Quantum bond vibrations in an acyclic C₁₂H₁₄ skeleton

In a Su–Schrieffer–Heeger model without Coulomb terms, 12 π electrons in all, each of spin ½, move on 12 carbon atoms, bonded along 1–2–3–4–5–6–7–8–9–10–11, 5–12. The one-electron matrix h has −t on each of the 11 bonds, and each t is the coordinate of its own untruncated oscillator, with the potential (t − 1)²/κ and the quantum ω. In units of an unstrained bond's hopping, κ = 0.5 and ω = 0.1. Enclose the ground energy E, counted from the free oscillators' zero-point energy.

Bounds are rounded outwards (lower ones down, upper ones up), and both terms of a bond's energy are rounded so as to lower it. The tables' gaps come from the printed numbers.

At t = 1, det(x + h) = x¹² − 11x¹⁰ + 44x⁸ − 78x⁶ + 59x⁴ − 15x² + 1. The occupied Hückel levels are −2.040, −1.753, −1.472, −1.098, −0.539, −0.321, which give −14.446. A Lewis structure that doubles 1–2, 3–4, 5–12, 6–7, 8–9, 10–11, at t = 1.5, gives E ≤ −6·2.5 = −15.

At any geometry the electrons' energy is at least −tr|X|, with X = h − μ, and tr|X| ≤ tr(A + XA⁻¹X)/2 for every matrix A > 0. That is quadratic in the t's, so H lies above a set of softened harmonic oscillators. For μ = 0 and a diagonal A, each atom adds −A/2. A bond gains −ct², with c the mean of 1/A on its two atoms, and its ground energy is −c/(1 − κc) + (ω/2)(√(1 − κc) − 1).
A = 1.9, as in McClelland's bound, gives E ≥ −12·0.95 − 11(0.7143 + 0.0071) = −19.3354. Better, take A = 1.4 on the three atoms with one bond, 1.9 on the eight atoms with two bonds and 2.3 on the one atom with three bonds:
two bonds of type 1–2: c = 165/266, 1 − κc = 367/532, energy −0.8992 − 0.0085
one bond of type 1–3: c = 185/322, 1 − κc = 459/644, energy −0.8062 − 0.0078
six bonds of type 2–2: c = 10/19, 1 − κc = 14/19, energy −0.7143 − 0.0071
two bonds of type 2–3: c = 210/437, 1 − κc = 332/437, energy −0.6326 − 0.0065
So E ≥ −(3·1.4 + 8·1.9 + 1·2.3)/2 − 2·0.9077 − 1·0.814 − 6·0.7214 − 2·0.6391 = −19.086.

From above, relaxing the bonds to t = 1 + κp, with p the bond order, moves the levels to −2.65, −2.32, −1.97, −1.50, −0.85, −0.56, at an elastic cost of 2.635. From the unrounded levels, that determinant gives E ≤ −17.029, and mixing in states with one phonon and one electron–hole pair gives E ≤ −17.053 (20 ms). The unrounded levels' HOMO–LUMO gap goes from 0.642 to 1.112. The tables give upper minus lower bound relative to the upper bound's gain over Hückel, here 2.607. The choice A = |X|, with μ at the Fermi level, makes the inequality exact at one geometry. At the relaxed one its diagonal is 1.33, 1.82, 1.70, 1.66, 2.10, 1.64, 1.72, 1.71, 1.67, 1.82, 1.31, 1.18. The first two rows are worked above, and each later bound is a separate certificate with a full matrix A.
A | E ≥ | gap
a number | −19.3354 | 88%
by number of bonds | −19.086 | 78%
|X| with every t ≈ 1.33 | −17.381 | 13%
|X| at the relaxed geometry | −17.154 | 3.9%
optimized (9 ms) | −17.153 | 3.8%

At the relaxed geometry the comparison potential touches the true one and is convex, so for classical nuclei that geometry is the global minimum (to 10⁻⁶ in energy). The optimized A leaves frequencies of 0.67, 0.69, 0.71, 0.72, 0.76, 0.77, 0.81, 0.84, 0.86, 0.87, 0.88 times ω. Against the determinant it loses 0.124, 0.94% of that in the potential's minimum and 99.06% in zero-point energy, while the phonon admixture gains 0.024. Uncertified:
bonds | Hückel p | relaxed t | mean t in the lower bound
1–2 | 0.88 | 1.46 | 1.45
2–3 | 0.48 | 1.20 | 1.21
3–4 | 0.80 | 1.43 | 1.42
4–5 | 0.43 | 1.19 | 1.19
5–6 | 0.45 | 1.20 | 1.20
5–12 | 0.77 | 1.42 | 1.41
6–7 | 0.77 | 1.41 | 1.41
7–8 | 0.52 | 1.23 | 1.23
8–9 | 0.76 | 1.41 | 1.40
9–10 | 0.49 | 1.21 | 1.21
10–11 | 0.86 | 1.45 | 1.45

one change | range of relaxed t | E ≥, relaxed A | E ≥, optimized A | E ≤ | gap
ω = 0.03 | as above | −17.067 | −17.067 | −17.037 | 1.2%
ω = 0.3 | as above | −17.401 | −17.390 | −17.094 | 11%
ω = 0.5 | as above | −17.647 | −17.621 | −17.129 | 18%
ω = 1 | as above | −18.264 | −18.168 | −17.201 | 35%
κ = 0.1 | 1.04 to 1.09 | −14.985 | −14.985 | −14.960 | 4.9%
κ = 0.2 | 1.08 to 1.18 | −15.525 | −15.525 | −15.478 | 4.6%
κ = 0.3 | 1.12 to 1.27 | −16.066 | −16.066 | −15.999 | 4.3%
κ = 1.2 | 1.37 to 2.13 | −21.021 | −21.020 | −20.842 | 2.8%
κ = 1.5 | 1.43 to 2.43 | −22.709 | −22.707 | −22.508 | 2.5%